Handy–Bessis bounds for the well x¹⁰ + 4x⁶ + 0.5x²

A particle on the whole line has H = ½p² + V, with V = x¹⁰ + 4x⁶ + 0.5x² and ħ = m = 1. Bound the lowest level, E₀.

Bounds, including derived ones, are rounded outwards (lower ones down, upper ones up). Widths come from the printed numbers, and keep two significant digits.

The lowest state has no node, so μₜ = ∫xᵗψ dx are the moments of a positive measure. For a test function h, (H − E)h = R with
  R = −0.5h″ + (x¹⁰ + 4x⁶ + 0.5x² − E)h.
At E = E₀, ∫Rψ dx = 0. Taking h = xᵗ for even t gives
  μₜ₊₁₀ + 4μₜ₊₆ + 0.5μₜ₊₂ − Eμₜ − 0.5t(t − 1)μₜ₋₂ = 0
With μ₀ = 1, in terms of E, μ₂, μ₄, μ₆ and μ₈,
  μ₁₀ = E − 0.5μ₂ − 4μ₆
  μ₁₂ = 1 + Eμ₂ − 0.5μ₄ − 4μ₈
  μ₁₄ = −4E + 8μ₂ + Eμ₄ + 15.5μ₆
  μ₁₆ = −4 − 4Eμ₂ + 17μ₄ + Eμ₆ + 15.5μ₈
  μ₁₈ = 15.5E − 31.75μ₂ − 4Eμ₄ − 32μ₆ + Eμ₈

Their Hankel matrix must be positive. For instance,
  μ₆μ₁₀ − μ₈² = Eμ₆ − 0.5μ₂μ₆ − 4μ₆² − μ₈² ≥ 0
  μ₈μ₁₂ − μ₁₀² = −E² + Eμ₂ + 8Eμ₆ + μ₈ − 0.25μ₂² − 4μ₂μ₆ + Eμ₂μ₈ − 0.5μ₄μ₈ − 16μ₆² − 4μ₈² ≥ 0
Where that fails, some h has R > 0, which the integral above forbids at E₀. At E = 0.96,
  h = x⁴ − 3.6x² + 3.5
  h″ = 12x² − 7.2
  R = x¹⁴ − 3.6x¹² + 7.5x¹⁰ − 14.4x⁸ + 14.5x⁶ − 2.76x⁴ − 0.794x² + 0.24
R is positive, with minimum 0.042 at x ≈ ±0.529. As h > 0 too, the local energy E + R/h exceeds E, and E₀ > 0.96 (Barta).
At E = 1,
  h = x⁶ + 40x⁴ − 150x² + 144
  h″ = 30x⁴ + 480x² − 300
  R = x¹⁶ + 40x¹⁴ − 146x¹² + 304x¹⁰ − 599.5x⁸ + 595x⁶ − 130x⁴ − 18x² + 6
R is positive, with minimum 0.57 at x ≈ ±0.514. Also h > 0, so E₀ > 1.
At E = 1.3,
  h = x⁶ − 8x⁴ + 22x² − 17.2
  h″ = 30x⁴ − 96x² + 44
  R = x¹⁶ − 8x¹⁴ + 26x¹² − 49.2x¹⁰ + 88.5x⁸ − 74.1x⁶ + 6.4x⁴ + 10.8x² + 0.36
R is positive, with minimum 0.36 at x = 0. Here h changes sign at x ≈ ±1.13. Kept only where h < 0, so that hR < 0, the test function is a trial state of energy below E, so E₀ < 1.3.
At E = 1.13,
  h = x⁸ − 3x⁶ − 6x⁴ + 29.6x² − 26.8
  h″ = 56x⁶ − 90x⁴ − 72x² + 59.2
  R = x¹⁸ − 3x¹⁶ − 2x¹⁴ + 17.6x¹² − 50.3x¹⁰ + 115.77x⁸ − 134.81x⁶ + 66.58x⁴ − 10.848x² + 0.684
R is positive, with minimum 0.13 at x ≈ ±0.345. Here h changes sign at x ≈ ±1.33, so E₀ < 1.13.
The table has the best bounds found as more moments are used, each with an exactly checked h. Diagonalization guides the search for E. The interval's width is relative to the first excitation energy, E₁ − E₀ ≈ 2.95.

moments up to | largest parity block | E₀ | width | seconds
x¹⁰ | 3 | ≥ −0.1 | — | 0.02
x¹² | 4 | ≥ −0.1 | — | 0.03
x¹⁴ | 4 | ≥ 0.99 | — | 0.03
x¹⁶ | 5 | [1.02, 1.25] | 0.078 | 0.03
x²⁰ | 6 | [1.060, 1.113] | 0.018 | 0.04
x²⁴ | 7 | [1.0900, 1.0940] | 0.0014 | 0.05
x²⁸ | 8 | [1.09223, 1.09278] | 1.9×10⁻⁴ | 0.06
x³² | 9 | [1.092485, 1.092561] | 2.6×10⁻⁵ | 0.09
x⁴⁰ | 11 | [1.0925291, 1.09253099] | 6.4×10⁻⁷ | 0.1

Any positive factor may multiply both the measure and the test function, which changes the recursion. With moments up to x¹⁶, and factors scaled to the diagonalized state's size:

factor | E₀ | width
exp(−0.6x²) | [1.048, 1.34] | 0.099
exp(−1.5x²) | [0.92, 1.17] | 0.085
exp(−4x²) | [1.03, 1.51] | 0.16
exp(−0.7x⁴) | [0.83, 1.19] | 0.12
exp(−2x⁴) | [−358.7, 1.31] | 120
exp(−4x⁴) | ≤ 1.7 | —

None of these factors narrows the interval.

Perturbation theory about the oscillator 4.5x², whose lowest state is exp(−1.5x²), multiplies that state by 1 + h₁ + h₂ + …, with
  h₁ = (385x² − 575x⁴ − 460x⁶ − 90x⁸ − 48x¹⁰)/1440
Its partial sums, of the terms as rounded, compare with the best bounds on E₀ as follows.

order | energy term | sum | (sum − nearer bound)/(E₁ − E₀)
0 and 1 | 355/288 ≈ 1.233 | 1.233 | 0.048
2 | ≈ −1.587 | −0.354 | −0.49
3 | ≈ 71.222 | 70.868 | 24

Let E* be the lowest level for odd states. With test functions x h,
  R = −0.5h″ − x⁻¹h′ + (x¹⁰ + 4x⁶ + 0.5x² − E)h
  μₜ₊₁₀ + 4μₜ₊₆ + 0.5μₜ₊₂ − Eμₜ − 0.5t(t + 1)μₜ₋₂ = 0
  μ₁₀ = E − 0.5μ₂ − 4μ₆
  μ₁₂ = 3 + Eμ₂ − 0.5μ₄ − 4μ₈
  μ₁₄ = −4E + 12μ₂ + Eμ₄ + 15.5μ₆
At E = 3.98,
  h = x¹⁰ − 6.3x⁸ + 3x⁶ + 60x⁴ − 155x² + 116.8
  h′ = 10x⁹ − 50.4x⁷ + 18x⁵ + 240x³ − 310x
  h″ = 90x⁸ − 352.8x⁶ + 90x⁴ + 720x² − 310
  R = x²⁰ − 6.3x¹⁸ + 7x¹⁶ + 34.8x¹⁴ − 142.5x¹² + 349.67x¹⁰ − 648.426x⁸ + 712.06x⁶ − 379.3x⁴ + 75.3x² + 0.136
R is positive, with minimum 0.11 at x ≈ ±0.766. Also h > 0, so E* > 3.98.
At E = 4.3,
  h = x⁶ − 6x⁴ + 12.4x² − 8.7
  h′ = 6x⁵ − 24x³ + 24.8x
  h″ = 30x⁴ − 72x² + 24.8
  R = x¹⁶ − 6x¹⁴ + 16.4x¹² − 32.7x¹⁰ + 50.1x⁸ − 42.1x⁶ + 11x⁴ + 2.33x² + 0.21
R is positive, with minimum 0.21 at x = 0. Here h changes sign at x ≈ ±1.33, so E* < 4.3.
Moments up to x⁴⁰ put E* in [4.046514, 4.0465217], and E* − E₀ in [2.95398301, 2.95399260].